Two-photon Rabi model with a Kerr term: can a converged truncation be trusted?

A doublet (σz = ±1, σ₊ = σ₋† = |↑⟩⟨↓|) couples to an untruncated oscillator a. In units of a's quantum,
H = a†a + 10σz + 0.0002a†²a² + 0.6(a² + a†²)(σ₊ + σ₋).
Among the states that H connects to |1,↓⟩ (one quantum), the lowest level seems to settle when a few are kept. Is that plateau the sector's ground energy?

Bounds are rounded outwards (lower ones down, upper ones up). Gaps and percentages come from the printed numbers.

a²σ₊ annihilates |1,↓⟩, and a†²σ₊ and a†²σ₋ alternately generate |1,↓⟩, |3,↑⟩, |5,↓⟩, |7,↑⟩, |9,↓⟩, …. In this chain d(n) = ⟨n|H|n⟩ and β(n) = ⟨n−1|H|n⟩², counting sites from 0.
|4j+1,↓⟩: d(2j) = (4j+1) − 10 + 0.0002(4j+1)(4j) = 0.0032j² + 4.0008j − 9, β(2j) = 0.36(4j+1)(4j).
|4j+3,↑⟩: d(2j+1) = (4j+3) + 10 + 0.0002(4j+3)(4j+2) = 0.0032j² + 4.004j + 13.0012, β(2j+1) = 0.36(4j+3)(4j+2).
Thus d = −9, 13.0012, −4.996, 17.0084, −0.9856, 21.022, 3.0312, 25.042, … and β = 0, 2.16, 7.2, 15.12, 25.92, 39.6, 56.16, 75.6, ….

Cut after sites 1, 2, 3, 4, 6 and 8, the chain gives the upper bounds −9.0977422, −9.1061136, −9.1076195, −9.1078731, −9.1079460 and −9.1079512.

Further along, a flat wave of alternating sign has about this energy:
n | (d(n) + d(n+1))/2 | β(n+1) | β(n+2) | mean d minus both √β
2 | 6.0062 | 15.12 | 25.92 | −2.97
4 | 10.0182 | 39.6 | 56.16 | −3.77
10 | 22.0926 | 182.16 | 216 | −6.10
20 | 42.3446 | 650.16 | 712.8 | −9.85
40 | 83.3286 | 2450.16 | 2570.4 | −16.9
100 | 210.1206 | 14762.16 | 15055.2 | −34.1
200 | 434.2406 | 58322.16 | 58903.2 | −50.0
400 | 930.4806 | 231842.16 | 232999.2 | −33.7

For any weight q > 0, a link can lower the energy by at most qψ(n)² + (β/q)ψ(n−1)², by a completed square. So H ≥ diag R, with R(n) = d(n) − q(n) − β(n+1)/q(n+1) and q(0) = 0. The weights q(2j) = 0.6(4j+1) and q(2j+1) = 0.625(4j+3) give, for n ≥ 1,
R(2j) = 0.0032j² + 4.0008j − 9 − 0.6(4j+1) − 0.576(4j+2) = 0.0032j² − 0.7032j − 10.752,
R(2j+1) = 0.0032j² + 4.004j + 13.0012 − 0.625(4j+3) − 0.6(4j+4) = 0.0032j² − 0.896j + 8.7262.
So the lowest energy is E ≥ R(281) = −53.9938.

Now keep up to 325 sites exact. For the tail, q(2j) = 0.625(4j+1) and q(2j+1) = 0.64(4j+3) give, for n ≥ 1,
R(2j) = 0.0032j² + 4.0008j − 9 − 0.625(4j+1) − 0.5625(4j+2) = 0.0032j² − 0.7492j − 10.75,
R(2j+1) = 0.0032j² + 4.004j + 13.0012 − 0.64(4j+3) − 0.576(4j+4) = 0.0032j² − 0.86j + 8.7772.
Positive Schur pivots on those sites prove each lower bound. With S = d(0) − E ≈ 41.3:
last site kept | lower (pivots) | upper (chain cut there) | gap/S | time
40 | −54.7 (tail) | −12.4 | 1.0 | 10 ms
78 | −54.7 (tail) | −23.2 | 0.76 | 10 ms
130 | −54.7 (tail) | −35.3 | 0.47 | 20 ms
190 | −54.61 (tail) | −44.79 | 0.24 | 20 ms
255 | −54.22 (tail) | −49.61 | 0.11 | 30 ms
324 | −50.29429 | −50.29387 | 1.0e-5 | 40 ms
(tail): set by the least R further out.

So the plateau is misleading: E lies at least 41.18 below −9.1079512. The last trial state peaks on site 248, |497,↓⟩, with ⟨a†a⟩ ≈ 499 and ⟨σz⟩ ≈ −0.017, where the chain cut after site 8 has ⟨a†a⟩ ≈ 1.02 and ⟨σz⟩ ≈ −0.989 (uncertified). The first bound is short by 9.0% of S.